A one-dimensional cluster A₂BC with contact forces

The real line holds two bosons A of mass 1, one particle B of mass 3 and a fixed centre C. H = Σpᵢ²/2mᵢ + Σgᵢⱼδ(xᵢ − xⱼ) over six pairs (ħ = 1), where g(AA) = 1, g(AB) = −2, g(AC) = −4 and g(BC) = −2. Is A₂BC stable, and where is the bottom E of its spectrum?

Decimal bounds, including those on the margin of stability, are rounded outwards (lower ones down, upper ones up). Percentages come from the printed bounds.

A pair of reduced mass μ has the cusp exp(−κ|x|), with κ = −μg: κ(AA) = −1 × 1/2 = −1/2, κ(AB) = 2 × 3/4 = 3/2, κ(AC) = 4 × 1 = 4 and κ(BC) = 2 × 3 = 6. So AB is bound at −½ × 3/2 × 2 = −3/2, AC is bound at −½ × 4 × 4 = −8 and BC is bound at −½ × 6 × 2 = −6.

Share each particle's kinetic energy equally among its attractive pairs (two for A, three for B), which then have reduced masses μ(AB) = 18/11, μ(AC) = 2 and μ(BC) = 9. Dropping the AA repulsion leaves E ≥ −Σμg²/2 = −622/11 ≥ −56.5455.

Barta: E is at least the least Hψ/ψ of any positive ψ. The product ψ of the six cusps cancels every δ, and decays in each gap at the rate a = Σκ of the pairs spanning it. With vᵢ = −∂ᵢ ln ψ/mᵢ, the six orderings up to reflection have
ordering | a | v | Hψ/ψ = −Σ½mv² | probability
AABC | 5, 11, 14 | −5, −6, −1, 0 | −25/2 − 18 − 3/2 = −32 | 15/127
AACB | 5, 11, 9 | −5, −6, 0, 3 | −25/2 − 18 − 27/2 = −44 | 70/381
ABAC | 5, 11, 14 | −5, −2, −3, 0 | −25/2 − 6 − 9/2 = −23 | 15/127
ABCA | 5, 11, 5 | −5, −2, 0, 5 | −25/2 − 6 − 25/2 = −31 | 42/127
ACAB | 5, 11, 9 | −5, 0, 2, 3 | −25/2 − 2 − 27/2 = −28 | 70/381
BAAC | 9, 11, 14 | −3, −2, −3, 0 | −27/2 − 2 − 9/2 = −20 | 25/381
The least value, in AACB, proves E ≥ −44. The probabilities go as 1/Πa, and averaging gives E ≤ −11921/381 ≤ −31.2887.

The v need not be a gradient. Squaring ∂ᵢ + mᵢvᵢ proves E ≥ −max Σ½mv² whenever the separation speeds of two neighbours, before and after their exchange, add up to at least −2g: −2 for AA, 4 for AB, 8 for AC and 4 for BC. The centre C keeps v = 0. The optimum rounds to this, with v reversed and negated in mirror images.
ordering | v | Σ½mv²
AABC | −4.83, −5.83, −1.46, 0 | 31.8563
AACB | −4.19, −5.19, 0, 2.54 | 31.9235
ABAC | −5.45, −2.82, −3.19, 0 | 31.8679
ABCA | −5.36, −2, 0, 4.81 | 31.93285
ACAB | −4.49, 0, 2.81, 3.45 | 31.88185
BAAC | −3.88, −2.51, −3.51, 0 | 31.8917
In ABCA, for instance, AB has 3.36 + 0.64 = 4 with BACA, BC has 2 + 2 = 4 with ACBA and CA has 4.81 + 3.19 = 8 with ABAC. Hence E ≥ −31.93285.

For an upper bound, let the rate in a gap depend freely on the two groups that it separates: a = 4.9 for A–ABC, 9.1 for B–A₂C, 14.9 for C–A₂B, 10.3 for A₂–BC and 11.7 for AB–AC.
ordering | probability, rounded to sum to 1 | v | Σ½mv² | contacts Σga
AABC | 0.1233 | −4.9, −5.4, −23/15, 0 | 30.11 | 4.9 − 20.6 − 29.8 = −45.5
AACB | 0.2019 | −4.9, −5.4, 0, 91/30 | 40.39 | 4.9 − 41.2 − 18.2 = −54.5
ABAC | 0.1085 | −4.9, −34/15, −3.2, 0 | 24.83 | −9.8 − 23.4 − 59.6 = −92.8
ABCA | 0.3301 | −4.9, −34/15, 0, 4.9 | 31.72 | −9.8 − 23.4 − 19.6 = −52.8
ACAB | 0.1777 | −4.9, 0, 2.6, 91/30 | 29.19 | −19.6 − 46.8 − 18.2 = −84.6
BAAC | 0.0585 | −91/30, −2.6, −3.2, 0 | 22.30 | −18.2 + 11.7 − 59.6 = −66.1
The unrounded entries give E ≤ −31.4924, and sums of 3, 8 and 24 such functions, with identical particles told apart and then symmetrized, give −31.5326, −31.6216 and −31.6559 (1.2 s).

Against E ≤ −31.6559, relative gaps are 79% for shared kinetic energy, 39% for Barta and 0.79% for the unrounded v, whose bound is −31.9048 (10 ms). Dropping the AA repulsion lowers that to −34.288. Uncertified, the optimum's multipliers (and the trial state) give probability 0.331 (0.328) to ABCA, 0.240 (0.217) to AACB and 0.171 (0.180) to ACAB, the trial state's three likeliest orderings, while ⟨δ⟩ is 2.21 (2.24) for AA, 3.57 (3.48) for AB, 4.61 (4.57) for AC and 7.41 (7.48) for BC.

The same bound on the fragments gives thresholds of at least −20.0057 for A + ABC, at least −14.1878 for B + A₂C, −19/2 for AB + AC, −6 for A₂ + BC and at least −2.4765 for C + A₂B. So A₂BC is stable, by at least 11.6502, or about 37% of |E|.